BN¹¹⁺ at a bond length of 0.6, lowest π state: bounding the electron's mean position along the axis from both sides by a moment bootstrap

An electron moves around two fixed nuclei on the z axis: A, of charge 7, at z = −0.3, and B, of charge 5, at z = 0.3. Its distances are a from A and b from B. E is the lowest level with angular momentum 1 about the z axis. In atomic units, without the constant Coulomb energy between A and B,
  H = −∇²/2 + V, with V = −7/a − 5/b.
Take it as known from a trial state that E ≤ −13.26805. The trial state's other means are not bounds, however. The task is to bound the electron's mean position along the axis in the exact state, without a basis set.

Use the prolate spheroidal coordinates λ = 5(a + b)/3 and μ = 5(a − b)/3, and let p = λ² − μ², so that λ ≥ 1, −1 ≤ μ ≤ 1 and V = 20μ/(3p) − 40λ/p. The lowest state is unique and has no nodes beyond those that its symmetry forces, so it is χ times a function of λ and μ, where χ = x + iy. As ∇²χ = 0, ∇²(χf) = χΔf, where Δf = ∇²f + 2∇χ·∇f/χ. Then
  |∇λ|² = 100(λ² − 1)/(9p), |∇μ|² = 100(1 − μ²)/(9p), ∇λ·∇μ = 0, Δλ = 400λ/(9p), Δμ = −400μ/(9p).
The quantity to bound is the mean of O = 3λμ/10. In the trial state, which comes from a large variational calculation, this mean is about −0.093 (computed).

Let ψ be the lowest state, ⟨X⟩ the mean of X with weight |ψ|², and g = ∇ ln(ψ/χ). For any function f, ⟨f(H − E)⟩ = 0, which after integrating by parts reads
  ⟨f|g|²/2 + f(V − E) − Δf/4⟩ = 0.
For any vector field Y, integrating by parts gives
  ⟨Y·g + div Y/2⟩ = 0,
where div includes the weight |χ|², so that div(h∇v) = ∇h·∇v + hΔv. Here Y and ∇f must stay bounded near the charges, have no jumps, and grow at most like a power, so that no boundary term is left. The bootstrap keeps a few of these identities, forgets that they come from a wave function, and allows any probability distribution of the configuration and of g that satisfies them. The bound is the most extreme mean of any allowed distribution. An identity that this distribution already satisfies can't improve it alone. One that it violates may not either, if other distributions tie with it. To prove a bound, add the identities with multipliers, so that f and Y become sums. Completing the square in g gives
  ⟨f(V − E) − Δf/4 + div Y/2 − |Y|²/(2f)⟩ ≤ 0, provided that f ≥ 0.
As f ≥ 0, this stays true with E raised to −13.26805. Call the function in these brackets U. Then if O + U ≥ C everywhere, ⟨O⟩ ≥ C, and if O − U ≤ C everywhere, ⟨O⟩ ≤ C. “Proved” means that this was verified rigorously for all configurations by Bernstein subdivision. Proved bounds are rounded outwards. Limits are for ε → 0⁺, and a vanishing probability can still add to a mean that is large there. The distributions are rounded, so they meet even the kept identities only to within about 3% of their terms.

Each round scans a list of 27 simple identities (26 for the upper bound) for single additions, taking each f with its matching Y. It also looks for groups, by adding all the identities up to some degree and, if they gain, dropping the least useful in turn. It sets aside additions that gain too little, are numerically doubtful, or would bring more than 6 new identities or 14 in all. Of the rest it keeps the one with the largest estimate of ln(old gap/new gap)/(n + 1), even if another has a better bound. Here n is the number of identities added, and the gap is to the trial state's mean of O. Any other additions shown are picked afterwards, and only if their bounds are worse and don't nearly tie. The tests on the distributions also come afterwards, and play no part in the choice.

First the lower bound. Start with (1) and (2):
  (1) f = 1: ⟨|g|²⟩/2 + 20⟨μ/p⟩/3 − 40⟨λ/p⟩ − E = 0.
  (2) Y = ∇λ: ⟨∇λ·g⟩ + 200⟨λ/p⟩/9 = 0.
No bound is found with these alone, so the search first adds (3):
  (3) f = λ: ⟨λ|g|²⟩/2 − 100⟨λ/p⟩/9 − 40⟨λ²/p⟩ + 20⟨λμ/p⟩/3 − E⟨λ⟩ = 0.
With f = 0.024λ − 0.02 and Y = 0.04∇λ, ⟨O⟩ ≥ −1 is proved.
The allowed distribution with the smallest ⟨O⟩ is about this one (computed), which no wave function has:
  probability 0.592 at λ = 4.03, μ = −1 (on the axis, 0.91 from A), with g = −0.521∇λ
  probability 0.39 at λ = 2, μ = −1 (on the axis, 0.30 from A), with g = −1.43∇λ
  probability 0.018 at λ = 3.4, μ = −1 (on the axis, 0.72 from A), with g = −0.649∇λ

Round 1. Some of the candidate identities, tested on this distribution with E = −13.26805:
  (4) Y = ∇μ: ⟨∇μ·g⟩ − 200⟨μ/p⟩/9 = 0.
    Here the left side is 0 + 3.79 ≈ 3.79.
  (5) Y = λ∇μ: ⟨λ∇μ·g⟩ − 200⟨λμ/p⟩/9 = 0.
    Here the left side is 0 + 9.39 ≈ 9.39.
  (6) Y = μ∇λ: ⟨μ∇λ·g⟩ + 200⟨λμ/p⟩/9 = 0.
    Here the left side is 9.75 − 9.39 ≈ 0.36.
  (7) Y = μ∇μ: ⟨μ∇μ·g⟩ + 50⟨1/p⟩/9 − 250⟨μ²/p⟩/9 = 0.
    Here the left side is 0 + 0.95 − 4.74 ≈ −3.79.
Adding identities to those kept so far would give (computed):
  (4): ⟨O⟩ ≥ −0.91
  (5): ⟨O⟩ ≥ −0.78
  (6): no gain (meaning under about 1% of what is left to gain)
  (7): ⟨O⟩ ≥ −0.59
  (5) and (7): ⟨O⟩ ≥ −0.39
Keep (5) and (7). With f = 0.118 + 0.023λ and Y = 0.23∇λ + (0.07λ − 0.09μ)∇μ, ⟨O⟩ ≥ −0.41 is proved.

Round 2. Some of the candidate identities:
  (8) f = μ: ⟨μ|g|²⟩/2 + 100⟨μ/p⟩/9 − 40⟨λμ/p⟩ + 20⟨μ²/p⟩/3 − E⟨μ⟩ = 0.
  (9) Y = λ∇λ: ⟨λ∇λ·g⟩ + 250⟨λ²/p⟩/9 − 50⟨1/p⟩/9 = 0.
  (10) Y = λ²∇μ: ⟨λ²∇μ·g⟩ − 200⟨λ²μ/p⟩/9 = 0.
  (11) f = μ²: ⟨μ²|g|²⟩/2 − 50⟨1/p⟩/9 + 250⟨μ²/p⟩/9 − 40⟨λμ²/p⟩ + 20⟨μ³/p⟩/3 − E⟨μ²⟩ = 0.
  (12) Y = μ²∇λ: ⟨μ²∇λ·g⟩ + 200⟨λμ²/p⟩/9 = 0.
Adding identities to those kept so far would give (computed):
  (4): ⟨O⟩ ≥ −0.376
  (6), (8) and (9): ⟨O⟩ ≥ −0.219
  (6): ⟨O⟩ ≥ −0.381
  (10): ⟨O⟩ ≥ −0.380
  (11) and (12): ⟨O⟩ ≥ −0.350
Keep (6), (8) and (9). Leaving one of them out would give, for example (computed):
  (6) and (8) alone: ⟨O⟩ ≥ −0.290
  (8) and (9) alone: ⟨O⟩ ≥ −0.270
With f = 0.11 + 0.0643λ − 0.1μ and Y = (0.205 + 0.08λ − 0.09μ)∇λ + (0.064λ − 0.14μ)∇μ, ⟨O⟩ ≥ −0.224 is proved.
The allowed distribution with the smallest ⟨O⟩ is about this one (computed), which no wave function has:
  probability 0.528 at λ = 1.85, μ = −0.48 (0.41 from A), with g = −1.43∇λ − 0.67∇μ
  probability 0.17 at λ = 1.75, μ = 0.27 (0.44 from B), with g = −1.64∇λ − 0.38∇μ
  probability 0.13 at λ = 1.72, μ = 0.16 (0.47 from B), with g = −1.6∇λ − 0.43∇μ
  probability 0.085 at λ = 2.4, μ = −1 (on the axis, 0.42 from A), with g = −1.34∇λ − 0.806∇μ
  probability 0.073 at λ = 1.85, μ = 0.64 (0.36 from B), with g = −1.79∇λ − 0.17∇μ
  probability 0.014 at λ = 2, μ = 0.9 (0.33 from B), with g = −1.91∇λ − 0.013∇μ
  probability 0.29ε at λ = 1/ε + 1, μ = −1 (far away, on the axis, on the side of A), with g = −1.24∇λ − 0.995∇μ

Round 3. Some of the candidate identities, tested on this distribution with E = −13.26805:
  (13) Y = μ²∇μ: ⟨μ²∇μ·g⟩ + 100⟨μ/p⟩/9 − 100⟨μ³/p⟩/3 = 0.
    Here the left side is −0.251 − 0.615 + 0.843 ≈ −0.023.
  (14) Y = λμ∇λ: ⟨λμ∇λ·g⟩ + 250⟨λ²μ/p⟩/9 − 50⟨μ/p⟩/9 = 0.
    Here the left side is 9.37 − 6.60 + 0.31 ≈ 3.08.
  (4) as above.
    Here the left side is −1.40 + 1.23 ≈ −0.17.
Adding identities to those kept so far would give (computed):
  (13): no gain
  (14): ⟨O⟩ ≥ −0.172
  (4): ⟨O⟩ ≥ −0.207
Keep (14). With f = 0.194 + 0.0469λ − 0.108μ and Y = (0.292 + 0.07λ − 0.14μ + 0.018λμ)∇λ + (0.08λ − 0.16μ)∇μ, ⟨O⟩ ≥ −0.177 is proved.
The allowed distribution with the smallest ⟨O⟩ is about this one (computed), which no wave function has:
  probability 0.627 at λ = 2.02, μ = −0.58 (0.43 from A), with g = −1.4∇λ − 0.724∇μ
  probability 0.31 at λ = 1.56, μ = 0.27 (0.39 from B), with g = −1.56∇λ − 0.34∇μ
  probability 0.063 at λ = 2.7, μ = 1 (on the axis, 0.51 from B), with g = −1.83∇λ − 0.26∇μ
  probability 0.19ε at λ = 1/ε + 1, μ = −1 (far away, on the axis, on the side of A), with g = −1.11∇λ − 1.71∇μ
  probability 0.039ε at λ = 1/ε + 1, μ = 1 (far away, on the axis, on the side of B), with g = −1.88∇λ − 1.71∇μ

Round 4. Some of the candidate identities, tested on this distribution with E = −13.26805:
  (15) f = λμ: ⟨λμ|g|²⟩/2 + 20⟨λμ²/p⟩/3 − 40⟨λ²μ/p⟩ − E⟨λμ⟩ = 0.
    Here the left side is −3.23 + 1.04 + 9.48 − 7.76 ≈ −0.47.
  (16) f = λ²: ⟨λ²|g|²⟩/2 + 50⟨1/p⟩/9 − 250⟨λ²/p⟩/9 − 40⟨λ³/p⟩ + 20⟨λ²μ/p⟩/3 − E⟨λ²⟩ = 0.
    Here the left side tends to +∞.
  (17) Y = λ²∇λ: ⟨λ²∇λ·g⟩ + 100⟨λ³/p⟩/3 − 100⟨λ/p⟩/9 = 0.
    Here the left side tends to −∞.
  (4) as above.
    Here the left side is −1.35 + 1.15 ≈ −0.20.
  (18) Y = λμ∇μ: ⟨λμ∇μ·g⟩ + 50⟨λ/p⟩/9 − 250⟨λμ²/p⟩/9 = 0.
    Here the left side is 0.85 + 3.17 − 4.33 ≈ −0.31.
Adding identities to those kept so far would give (computed):
  (15): ⟨O⟩ ≥ −0.162
  (16) and (17): ⟨O⟩ ≥ −0.129
  (4): ⟨O⟩ ≥ −0.155
  (18): ⟨O⟩ ≥ −0.166
Keep (16) and (17). With f = 0.3992 + 0.035λ − 0.135μ + 0.002λ² and Y = (0.529 + 0.09λ − 0.18μ − 0.002λ² + 0.015λμ)∇λ + (0.11λ − 0.26μ)∇μ, ⟨O⟩ ≥ −0.131 is proved.

Now the upper bound. Start with (1) and (2).
No bound is found with these alone, so the search first adds (3).
With f = 0.023λ and Y = 0.06∇λ, ⟨O⟩ ≤ 0.86 is proved.
The allowed distribution with the largest ⟨O⟩ is about this one (computed), which no wave function has:
  probability 1 at λ = 2.82, μ = 1 (on the axis, 0.55 from B), with g = −0.925∇λ
  probability 0.12ε at λ = 1, μ = ε − 1 (at A), with g = −2.61∇λ

Round 1. Some of the candidate identities, tested on this distribution with E = −13.26805:
  (4) as above.
    Here the left side is 0 − 1.86 ≈ −1.86.
  (7) as above.
    Here the left side is 0 + 1.13 − 5.66 ≈ −4.53.
  (10) as above.
    Here the left side is 0 − 24.1 ≈ −24.1.
Adding identities to those kept so far would give (computed):
  (4): ⟨O⟩ ≤ 0.82
  (7): ⟨O⟩ ≤ 0.29
  (10): ⟨O⟩ ≤ 0.63
Keep (7). With f = 0.22 + 0.03λ and Y = 0.4∇λ − 0.2μ∇μ, ⟨O⟩ ≤ 0.3 is proved.
The allowed distribution with the largest ⟨O⟩ is about this one (computed), which no wave function has:
  probability 0.61 at λ = 1.6, μ = −0.31 (0.39 from A), with g = −1.49∇λ − 0.23∇μ
  probability 0.39 at λ = 3.25, μ = 1 (on the axis, 0.68 from B), with g = −1.26∇λ + 0.63∇μ

Round 2. Some of the candidate identities, tested on this distribution with E = −13.26805:
  (10) as above.
    Here the left side is −1.46 − 5.21 ≈ −6.67.
  (8) as above.
    Here the left side is 1.94 − 0.40 − 0.39 + 0.43 + 2.67 ≈ 4.25.
  (4) as above.
    Here the left side is −0.572 + 0.799 ≈ 0.227.
  (9) as above.
    Here the left side is −28.0 + 29.6 − 1.6 ≈ 0.0.
Adding identities to those kept so far would give (computed):
  (10): ⟨O⟩ ≤ 0.23
  (4): no gain
  (8) and (9): ⟨O⟩ ≤ 0.10
Keep (8) and (9). Leaving one of them out would give, for example (computed):
  (8) alone: ⟨O⟩ ≤ 0.16
  (9) alone: no gain
With f = 0.09 + 0.052λ + 0.05μ and Y = (0.17 + 0.06λ)∇λ − 0.1μ∇μ, ⟨O⟩ ≤ 0.103 is proved.
The allowed distribution with the largest ⟨O⟩ is about this one (computed), which no wave function has:
  probability 0.719 at λ = 1.69, μ = −0.23 (0.44 from A), with g = −1.63∇λ − 0.14∇μ
  probability 0.19 at λ = 2.52, μ = 1 (on the axis, 0.46 from B), with g = −1.19∇λ + 0.369∇μ
  probability 0.091 at λ = 2, μ = −0.84 (0.35 from A), with g = −1.91∇λ − 0.55∇μ
  probability 0.27ε at λ = 1/ε + 1, μ = 1 (far away, on the axis, on the side of B), with g = −1.15∇λ

Round 3. Some of the candidate identities, tested on this distribution with E = −13.26805:
  (5) as above.
    Here the left side is −0.74 + 1.26 ≈ 0.52.
  (14) as above.
    Here the left side is −3.47 − 0.99 + 0.26 ≈ −4.20.
  (12) as above.
    Here the left side is −4.21 + 3.36 ≈ −0.85.
  (4) as above.
    Here the left side is −0.43 + 1.04 ≈ 0.61.
  (6) as above.
    Here the left side is 0.95 − 1.26 ≈ −0.31.
Adding identities to those kept so far would give (computed):
  (5): no gain
  (14): ⟨O⟩ ≤ 0.038
  (12): ⟨O⟩ ≤ 0.087
  (4): ⟨O⟩ ≤ 0.091
  (6): ⟨O⟩ ≤ 0.094
Keep (14). With f = 0.202 + 0.041λ + 0.024μ and Y = (0.3 + 0.06λ − 0.018λμ)∇λ − 0.15μ∇μ, ⟨O⟩ ≤ 0.044 is proved.

Round 4. Adding identities to those kept so far would give (computed):
  (4): ⟨O⟩ ≤ 0.031
  (6): no gain
  (4), (13), (15) and (16): ⟨O⟩ ≤ −0.064
  (11) and (12): ⟨O⟩ ≤ 0.011
Keep (4), (13), (15) and (16). Leaving one of them out would give, for example (computed):
  (4), (13) and (15) alone: ⟨O⟩ ≤ −0.011
  (4), (13) and (16) alone: ⟨O⟩ ≤ −0.040
With f = 0.48166 + 0.0082λ + 0.011μ + 0.004λ² + 0.07λμ and Y = (0.6178 + 0.06λ + 0.09λμ)∇λ + (0.14 − 0.213μ − 0.06μ²)∇μ, ⟨O⟩ ≤ −0.062 is proved.

Together, −0.131 ≤ ⟨O⟩ ≤ −0.062.